One proton and two neutrons in the 0g9/2 shell with a quadrupole force: bounds on the lowest I = 13/2, T = 1/2 level

One proton and two neutrons occupy one j = 9/2 orbit, a finite basis of 20 states. In MeV,
H = −n₀ − 0.88 n₁ − 0.65 n₂ − 0.35 n₃ − 0.02 n₄ + 0.29 n₅ + 0.48 n₆ + 0.48 n₇ + 0.18 n₈ − 0.55 n₉,
where n_J counts the pairs of angular momentum J = 0, …, 9 (isospin 1 for even J, 0 for odd). The pair energies are those of a pure quadrupole–quadrupole attraction, rounded. Bound E, the lowest of the three levels with total spin I = 13/2 and isospin T = 1/2.

Bounds are rounded outwards (lower ones down, upper ones up). Gaps and percentages come from the printed numbers.

⟨H⟩ depends only on the mean n_J ≥ 0, so minimizing it under any conditions that every state obeys bounds E from below. There are 3·2/2 = 3 pairs, so E ≥ 3·(−1) = −3. Written as a sum over pairs, T² fixes Y = n₀ + n₂ + n₄ + n₆ + n₈ at T(T + 1)/2 + 3·3·1/8 = 3/2. Likewise I² fixes X = 2 n₁ + 6 n₂ + 12 n₃ + 20 n₄ + 30 n₅ + 42 n₆ + 56 n₇ + 72 n₈ + 90 n₉ at I(I + 1) + 3·1·j(j + 1) = 195/4 + 297/4 = 123. These sum rules give −2.37, at n₀ = 3/2, n₁ = 3/22 and n₉ = 15/11.

The square of the rank-k multipole operator (k = 2, …, 9) can't be negative. Recoupled into pairs, it is G_k = 3 + 2 Σ R_k(J) n_J ≥ 0, with R_k(J) = −10(−1)^J{9/2 9/2 J; 9/2 9/2 k} (a 6j symbol). The isovector one (k ≥ 1) is G′_k = 9 + 2 (Σ_(J even) − 3 Σ_(J odd)) R_k(J) n_J ≥ 0. The SO(5) quasi-spin Casimir gives n₀ = [(3 − v)(23 − v)/4 + t(t + 1) − 3/4]/10 at seniority v and reduced isospin t. State counting allows (v, t) = (3, 1/2), so n₀ = 0.

Of these 18 inequalities the minimum violates one. Each step imposes the violated one that raises the bound most.
1. Imposing n₀ ≤ 0 gives E ≥ −1.88, at n₁ = 21/88, n₂ = 3/2 and n₉ = 111/88.
Now all 18 hold. The linear program's multipliers give a certificate, in which no term after the first is negative in this sector. Using Σ n_J = 3,
H = −1503/800 + (197/400) n₃ + (231/400) n₄ + (213/200) n₅ + (199/200) n₆ + (463/400) n₇ + (233/400) n₈ + (131/400) (−n₀) + (43/200) (Y − 3/2) + (3/800) (X − 123) ≥ −1503/800.
Leaving out one group at a time, the linear program falls to −2.37 without seniority, and can spare the G′_k, the even-rank G_k or the odd-rank G_k.

Trial states in this sector bound E from above. The best I = 13/2, T = 1/2 vector in 16 determinants (8 ms), with n_J ≈ 0, 0, 0.61, 0.34, 0.78, 0.13, 0.10, 0.03, 0.01, 0.99, gives E ≤ −0.97. (A state of greatest G₂ does as well, to two decimals.) The best vector's excess of 0.91 MeV over −1.88 comes from the certificate's terms (multiplier times value in the unrounded state), led by (231/400)·0.782 for n₄ (50%), (197/400)·0.345 for n₃ (19%), (213/200)·0.134 for n₅ (16%), (199/200)·0.104 for n₆ (11%) and (463/400)·0.0319 for n₇ (4%).

For O of the form a†a†a† (T1) or a†a†a (T2), the three-body terms of O†O + OO† ≥ 0 cancel, which leaves 49 matrix conditions on the n_J, of size ≤ 10. Step 1 satisfies them all, so they gain nothing.
conditions | E ≥ | gap | time
sum rules | −2.37 | 141% | <1 ms
linear program | −1.88 | 92% | 2 ms
+ T1 | −1.88 | 92% | 30 ms
+ T2 | −1.88 | 92% | 80 ms
Gaps to the upper bound are shares of the 0.99 MeV of binding below 0.02, the mean energy of all T = 1/2 states. So −1.88 ≤ E ≤ −0.97 MeV.

Adding ⟨H⟩ ≤ −0.97 and extremizing each n_J encloses its mean in the true lowest state.
J | linear program | + T1, T2
0 | 0.00 to 0.00 | 0.00 to 0.00
1 | 0.00 to 1.29 | 0.00 to 1.11
2 | 0.00 to 1.50 | 0.00 to 1.50
3 | 0.00 to 0.93 | 0.00 to 0.93
4 | 0.00 to 1.50 | 0.00 to 1.50
5 | 0.00 to 0.69 | 0.00 to 0.69
6 | 0.00 to 0.92 | 0.00 to 0.92
7 | 0.00 to 0.76 | 0.00 to 0.76
8 | 0.00 to 1.41 | 0.00 to 1.27
9 | 0.18 to 1.27 | 0.27 to 1.27